Magnetization curves of an Ising model on the square lattice, with J₁, J₂, J₃, J₅ and J₆

The infinite square lattice consists of the integer points (x, y), with metric R² = x² + y². Each site has a spin σ = ±1, and H = Σ J σᵢσⱼ, counting each pair once, with couplings labelled by symmetry class.

class | R² | example | pairs per site
1 | 1 | (0,0) to (1,0) | 2
2 | 2 | (0,0) to (1,1) | 2
3 | 4 | (0,0) to (2,0) | 2
5 | 8 | (0,0) to (2,2) | 2
6 | 9 | (0,0) to (3,0) | 2

Bound the least energy per site E₀ at each magnetization M from 0 to 1, for (J₁, J₂, J₃, J₅, J₆) = (5, −1, −1, 2, 3), (6, 1, 2, 1, 1) and (5, 1, 1, 1, 1).

With spatial averages M = ⟨σ⟩ and C = ⟨σᵢσⱼ⟩, the energy per site is E = 2J₁C₁ + 2J₂C₂ + 2J₃C₃ + 2J₅C₅ + 2J₆C₆. An inequality that holds in every state of a small cluster can be averaged over all the cluster's symmetry images. That makes it a linear constraint on these moments in any configuration, periodic or not. Below, a, b, c, … are the values on a cluster's sites, in order, and brackets give the classes of their pairs. Coexisting domains of two structures attain the chord between their points (M, E). Kanamori's method proves a chord to be E₀ by writing E minus the chord as a sum of nonnegative terms.

For (5, −1, −1, 2, 3), E = 10C₁ − 2C₂ − 2C₃ + 4C₅ + 6C₆. A search of periodic cells suggests these structures, with moments (M, C₁, C₂, C₃, C₅, C₆):
I: σ = −1 only where x + y ≡ 0 mod 2 (2-site √2×√2 cell); (0, −1, 1, 1, 1, −1); E = −16
II: σ = −1 only at (0,0), (2,0), (3,1), (1,2), (3,3), with periods (4,0), (0,4) (16-site 4×4 cell); (3/8, −1/4, 1/4, 1/4, −1/4, −1/4); E = −6
III: σ = −1 only at (0,0), (1,3), with periods (2,0), (0,4) (8-site cell); (1/2, 0, 1/2, 1/2, 0, 0); E = −2
IV: σ = +1 everywhere; (1, 1, 1, 1, 1, 1); E = 16

On the pair a (0,0), b (3,0) [in class 6], L₁ = ⟨(1−a)(1−b)⟩ = 1 − 2M + C₆ ≥ 0.
On (0,0), (1,0) [in class 1], L₂ = ⟨(1−a)(1−b)⟩ = 1 − 2M + C₁ ≥ 0.
On the square a (0,0), b (1,0), c (0,1), d (1,1) [ab, ac, bd, cd in class 1; ad, bc in 2], ⟨(a+b+c+d−1)²⟩ = 5 − 8M + 8C₁ + 4C₂ ≥ 1, as the sum is odd, so L₃ = 1 − 2M + 2C₁ + C₂ ≥ 0.
On the straight row a (−1,0), b (0,0), c (1,0), d (2,0) [ab, bc, cd in 1; ac, bd in 3; ad in 6], ⟨(a+b+c+d−1)²⟩ = 5 − 8M + 6C₁ + 4C₃ + 2C₆ ≥ 1, so L₄ = 2 − 4M + 3C₁ + 2C₃ + C₆ ≥ 0.
On a (−1,0), b (0,0), c (1,0), d (2,0), e (0,1), f (1,1), g (0,2), k (1,2), add these lines, whose means follow the arrows:
  −(b + c + e + f) − 2(a + d + g + k) → −12M
  2gk + bc + be + cf + ef → 6C₁
  −(ae + df + ek + fg) → −4C₂
  −(ac + bd + bg + ck) → −4C₃
  3(ak + dg) → 6C₅
  2ad → 2C₆
  2(ag + dk) − (af + bk + cg + de) → 0, in a further class 4, with R² = 5
Over 2⁸ states the least sum is −10, so L₅ = 5 − 6M + 3C₁ − 2C₂ − 2C₃ + 3C₅ + C₆ ≥ 0.
Chord I–II is exact, as E − ((80/3)M − 16) = (13/3)L₁ + (11/3)L₂ + (2/3)L₃ + (1/3)L₄ + (4/3)L₅ ≥ 0.
On (0,0), (2,2) [in class 5], L₆ = ⟨(1−a)(1−b)⟩ = 1 − 2M + C₅ ≥ 0.
Chord II–III is exact, as E − (32M − 18) = 5L₁ + 7L₂ + L₅ + L₆ ≥ 0.
On (0,0), (1,1), (2,2) [ab, bc in 2; ac in 5], (a−b+c)² ≥ 1 gives L₇ = 1 − 2C₂ + C₅ ≥ 0.
On (0,0), (2,0), (0,2) [ab, ac in 3; bc in 5], (b+c−a)² ≥ 1 gives L₈ = 1 − 2C₃ + C₅ ≥ 0.
Chord III–IV is exact, as E − (36M − 20) = 6L₁ + 10L₂ + 2L₆ + L₇ + L₈ ≥ 0.

So in a field, with energy E − hM, M = 0 for 0 < h < 80/3, M = 3/8 for 80/3 < h < 32, M = 1/2 for 32 < h < 36 and M = 1 for h > 36. A linear program at fixed M also bounds E₀, starting from the range that the one-site moment leaves each term alone (Fréchet's inequalities). The table gives its bound at the M of I, II and III as larger clusters are admitted, and the worst gap there, relative to the 16 by which I beats a random arrangement with the same M, which has E = 0.

M | 0 | 3/8 | 1/2 | gap
each term alone (Fréchet) | −24 | −9 | −4 | 50%
plus L on ≤ 3 sites | −20 | −13/2 | −2 | 25%
plus L on ≤ 4 sites | −16 | −13/2 | −2 | 3.1%
plus L on ≤ 8 sites | −16 | −6 | −2 | 0

For (6, 1, 2, 1, 1), E = 12C₁ + 2C₂ + 4C₃ + 2C₅ + 2C₆. The candidates are:
V: σ = −1 only where 2x + y ≡ 0, 1 mod 4 (4-site cell); (0, −1/2, 0, 0, −1, −1/2); E = −9
VI: σ = −1 only where 3x + 2y ≡ 0, 1, 5, 6 mod 12 (12-site cell); (1/3, −1/3, 1/3, 1/6, −1/3, 0); E = −10/3
II: M = 3/8, E = −5/2
VII: σ = −1 only at (0,0), (2,1), (1,2), (3,3), with periods (4,0), (0,4) (16-site 4×4 cell); (1/2, 0, 1/4, 0, 0, 0); E = 1/2
VIII: σ = −1 only where 2x − y ≡ 0 mod 5 (5-site √5×√5 cell); (3/5, 1/5, 1/5, 1/5, 1/5, 1/5); E = 22/5
IV: M = 1, E = 22

Chord V–VI is exact, as E − (17M − 9) = 3L₃ + 2L₄ + (3/2)L₆ + (1/2)L₇ ≥ 0.
Chord VI–II is exact, as E − (20M − 10) = 2L₂ + 2L₃ + 2L₄ + 2L₆ ≥ 0.
On a cluster of 12 sites, optimized weights (not listed), checked on all 2¹² states, give L₉ = 30 − 64M + 32C₁ + 8C₂ + 7C₃ + 4C₅ + 3C₆ ≥ 0.
Chord II–VII is exact, as E − (24M − 23/2) = (1/8)L₁ + (5/8)L₂ + (9/8)L₄ + L₆ + (1/4)L₉ ≥ 0.
On (0,0), (2,0) [in class 3], L₁₀ = ⟨(1−a)(1−b)⟩ = 1 − 2M + C₃ ≥ 0.
On the centred square a (0,0), b (2,0), c (1,1), d (0,2), e (2,2) [ac, bc, cd, ce in 2; ab, ad, be, de in 3; ae, bd in 5], ⟨(a+b+c+d+e−2)²⟩ = 9 − 20M + 8C₂ + 8C₃ + 4C₅ ≥ 1, so L₁₁ = 2 − 5M + 2C₂ + 2C₃ + C₅ ≥ 0.
Chord VII–VIII is exact, as E − (39M − 19) = 2L₁ + 12L₂ + L₆ + 2L₁₀ + L₁₁ ≥ 0.
On (0,0), (1,1) [in class 2], L₁₂ = ⟨(1−a)(1−b)⟩ = 1 − 2M + C₂ ≥ 0.
Chord VIII–IV is exact, as E − (44M − 22) = 2L₁ + 12L₂ + 2L₆ + 4L₁₀ + 2L₁₂ ≥ 0.
So M = 0 for 0 < h < 17, M = 1/3 for 17 < h < 20, M = 3/8 for 20 < h < 24, M = 1/2 for 24 < h < 39, M = 3/5 for 39 < h < 44 and M = 1 for h > 44. At M = 0 the linear program's bound, with Fréchet's inequalities always kept, drops from −9 to −258/23 without L₃, −14 without L₄ and −48/5 without L₇. No other single L matters there.

For (5, 1, 1, 1, 1), E = 10C₁ + 2C₂ + 2C₃ + 2C₅ + 2C₆. The candidates are:
V: M = 0, E = −8
II: M = 3/8, E = −5/2
VII: M = 1/2, E = 1/2
VIII: M = 3/5, E = 18/5
IV: M = 1, E = 18

On a (−1,0), b (0,0), c (1,0), d (2,0), e (−1,1), f (2,1), g (0,2), k (1,2), add:
  −2(e + f + g + k) − 4(a + d) → −16M
  2(ae + df + gk) + ab + cd → 8C₁
  −(eg + fk) → −2C₂
  −(ac + bd + bg + ck) → −4C₃
  3(ak + dg) → 6C₅
  2(ad + ef) → 4C₆
  ag + dk − (bf + ce) → 0, in class 4
Over 2⁸ states the least sum is −12, so L₁₃ = 6 − 8M + 4C₁ − C₂ − 2C₃ + 3C₅ + 2C₆ ≥ 0.
Chord V–II is exact, as E − ((44/3)M − 8) = (7/3)L₃ + (4/3)L₄ + L₆ + (1/3)L₁₃ ≥ 0.
Chord II–VII is exact, as E − (24M − 23/2) = (9/8)L₁ + (13/8)L₂ + (1/8)L₄ + L₆ + (1/4)L₉ ≥ 0.
Chord VII–VIII is exact, as E − (31M − 15) = 2L₁ + 10L₂ + L₆ + L₁₁ ≥ 0.
Chord VIII–IV is exact, as E − (36M − 18) = 2L₁ + 10L₂ + 2L₆ + 2L₁₀ + 2L₁₂ ≥ 0.
So M = 0 for 0 < h < 44/3, M = 3/8 for 44/3 < h < 24, M = 1/2 for 24 < h < 31, M = 3/5 for 31 < h < 36 and M = 1 for h > 36. At M = 0 the linear program's bound drops from −8 to −459/46 without L₃ and −43/4 without L₄. No other single L matters there.

The searches whose results were kept took 0.9 s.